Weighted cluster bounds for the spinless model with two repulsions on the square lattice at n = 1/2

Spinless fermions move on an infinite two-dimensional lattice. The bond vectors, in the lattice basis, are of two types:
  α: (1,0), (0,1), with t = 1, V = 3
  β (farther pairs): (1,1), (1,−1), with t = 0, V = 1.5
Each site has eight bonds.

  H = Σ_bonds [−t T_ij + V q_i q_j],

with T_ij = c†_i c_j + h.c. and q_i = n_i − ½. There are n = 1/2 fermions per site, and e is the ground-state energy per site. How well do clusters of 2 to 14 sites bound e from below?

Bounds are rounded outwards (lower ones down, upper ones up), and a tiny safety margin can shift even round values. Unless stated otherwise, gaps and percentages come from the printed numbers.

Single bonds. First write H as a sum of two-site operators h.
  α, 2 per cell: h = −T_12 + 3 q_1 q_2. With N = 0 to 2 fermions the lowest levels are 0.75, −1.75 and 0.75.
  β, 2 per cell: h = 1.5 q_1 q_2. The levels are 0.375, −0.375 and 0.375.
The minima add, so e ≥ 2 × (−1.75) + 2 × (−0.375) = −4.2500.

Upper bounds come from trial states. Uncorrelated sites, filled at random, have energy 0. A Hartree–Fock state in a doubled cell (densities that differ by up to 0.68 on equivalent sites) gives e ≤ −1.1898. Separate strips holding 17/20 of the bonds, in matrix-product states of bond dimension 50, give e ≤ −1.1672. A gap is the distance from a lower bound to −1.1898, relative to the energy 1.1898 gained over the uncorrelated sites.

Anderson's clusters. Averaging a ground state over the lattice's symmetries keeps its energy and gives equivalent terms equal means. So if a cluster operator h has the same total coefficient, for each type of term, as one cell of H, then e = ⟨h⟩, which is at least the lowest level λ of h over all sectors of particle number. Particle–hole symmetry makes a chemical potential unnecessary. A cluster's means refer to the lowest state of h, or to a mixture if there are several. The table gives the lower bound on e when each total is shared equally, and when the shares are optimized. Sites are named by position, so 10 is the site at (1,0).
row | sites | shape | bonds | largest sector | equal weights | optimized | gap | seconds
(a) | 00 01 10 | triangle | 2α 1β | 3 | −2.1643 | −2.1643 | 82% | <0.1
(b) | 00 01 10 11 | complete graph | 4α 2β | 6 | −1.7501 | −1.7501 | 47% | <0.1
(c) | 00 01 02 10 11 | five triangles | 5α 3β | 10 | −1.7380 | −1.6003 | 35% | <0.1
(d) | 00 01 02 10 11 12 | eight triangles | 7α 4β | 20 | −1.6889 | −1.5225 | 28% | <0.1
(e) | 01 02 10 11 12 20 21 | ten triangles | 8α 6β | 35 | −1.5793 | −1.4275 | 20% | 0.1
(f) | 00 01 02 10 11 12 21 | ten triangles | 8α 6β | 35 | −1.6335 | −1.4364 | 21% | 0.2
(g) | 00 01 02 10 11 12 20 21 | 13 triangles | 10α 7β | 70 | −1.5755 | −1.3966 | 17% | 0.2
(h) | 00 01 02 10 11 12 20 21 22 | 16 triangles | 12α 8β | 126 | −1.4724 | −1.3679 | 15% | 0.1
(i) | 01 02 03 10 11 12 13 21 22 23 | 18 triangles | 13α 10β | 252 | −1.4932 | −1.3522 | 14% | 0.7
(j) | 00 01 02 03 10 11 12 13 20 21 22 23 | 24 triangles | 17α 12β | 924 | −1.4805 | −1.3394 | 13% | 1
(k) | 01 02 03 10 11 12 13 20 21 22 23 30 31 32 | 30 triangles | 20α 16β | 3432 | −1.4226 | −1.3013 | 9.4% | 4
With equal weights (i) and (j) each lose to some smaller cluster. Optimized, (g) with 8 sites beats every equal-weight row.

Number the sites as listed, from 1. Row (c) has bonds α 12 14 23 25 45, β 15 24 35. Its optimized weights round to
  h = −0.59 T_12 − 0.36 T_14 − 0.29 T_23 − 0.43 T_25 − 0.33 T_45 + 1.2 q_1 q_2 + 0.58 q_1 q_4 + 1.18 q_2 q_3 + 2.36 q_2 q_5 + 0.68 q_4 q_5 + 0.83 q_1 q_5 + 1.1 q_2 q_4 + 1.07 q_3 q_5.
With 0, 1, 2, … fermions the lowest levels are about 2.25, −1.12, −1.607, −1.607, −1.12, 2.25. The proved minimum gives e ≥ −1.6067. A separate certificate, not shown, has less rounded coefficients, and its own minimum over all particle numbers gives −1.6003.

Row (d) has bonds α 12 14 23 25 36 45 56, β 15 24 26 35. Its optimized weights round to
  h = −1.05(T_12 + T_23 + T_45 + T_56)/4 − 0.48(T_14 + T_36)/2 − 0.47 T_25 + 3.77(q_1 q_2 + q_2 q_3 + q_4 q_5 + q_5 q_6)/4 + 0.1(q_1 q_4 + q_3 q_6)/2 + 2.13 q_2 q_5 + 3(q_1 q_5 + q_2 q_4 + q_2 q_6 + q_3 q_5)/4.
The levels are about 2.25, −1.04, −1.523, −1.523, −1.523, −1.04, 2.25. The proved minimum gives e ≥ −1.5227. A separate certificate with less rounded coefficients gives −1.5225.

Row (h) has bonds α 12 14 23 25 36 45 47 56 58 69 78 89, β 15 24 26 35 48 57 59 68. In its certificate, h is the sum over rows of the coefficient times the average of the operators.
operators | equal share | mean at equal shares (uncertified) | optimized coefficient, rounded
T_ij on α bonds, total −2:
  T_12, T_14, T_23, T_36, T_47, T_69, T_78, T_89 | 2/3 | 0.49 | −0.77
  T_25, T_45, T_56, T_58 | 1/3 | 0.35 | −1.23
q_i q_j on α bonds, total 6:
  q_1 q_2, q_1 q_4, q_2 q_3, q_3 q_6, q_4 q_7, q_6 q_9, q_7 q_8, q_8 q_9 | 2/3 | −0.14 | 1.64
  q_2 q_5, q_4 q_5, q_5 q_6, q_5 q_8 | 1/3 | −0.09 | 4.36
q_i q_j on β bonds, total 3:
  q_1 q_5, q_3 q_5, q_5 q_7, q_5 q_9 | 1/2 | 0.06 | 1.76
  q_2 q_4, q_2 q_6, q_4 q_8, q_6 q_8 | 1/2 | 0.04 | 1.24
The levels are about 2.25, −0.98, −1.17, −1.31, −1.368, −1.368, −1.31, −1.17, −0.98, 2.25. The proved minimum gives e ≥ −1.3680. A separate certificate with less rounded coefficients gives −1.3679. Equal weights let ⟨T_12⟩ exceed ⟨T_25⟩ by 0.14, and the optimum brings both to about 0.42.

Reweighting (h) gains 0.1045, or 37% of its gap at equal weights. By the unrounded bounds of separate runs, reweighting only q_i q_j gives 36% of that gain and only T_ij gives 18%.

The gap 0.1781 of (h) splits among the terms of H by the difference of their uncertified means:
term | coefficient per site | mean in the bound | in the best trial state | part of the gap
T_ij on α bonds | −2 | 0.4230 | 0.3340 | 0.178
q_i q_j on α bonds | 6 | −0.1042 | −0.1428 | −0.232
q_i q_j on β bonds | 3 | 0.0345 | 0.1118 | 0.232

Result: −1.3013 ≤ e ≤ −1.1898, a gap of 9.4%. The lower bound comes from row (k), by a separate certificate that is not shown.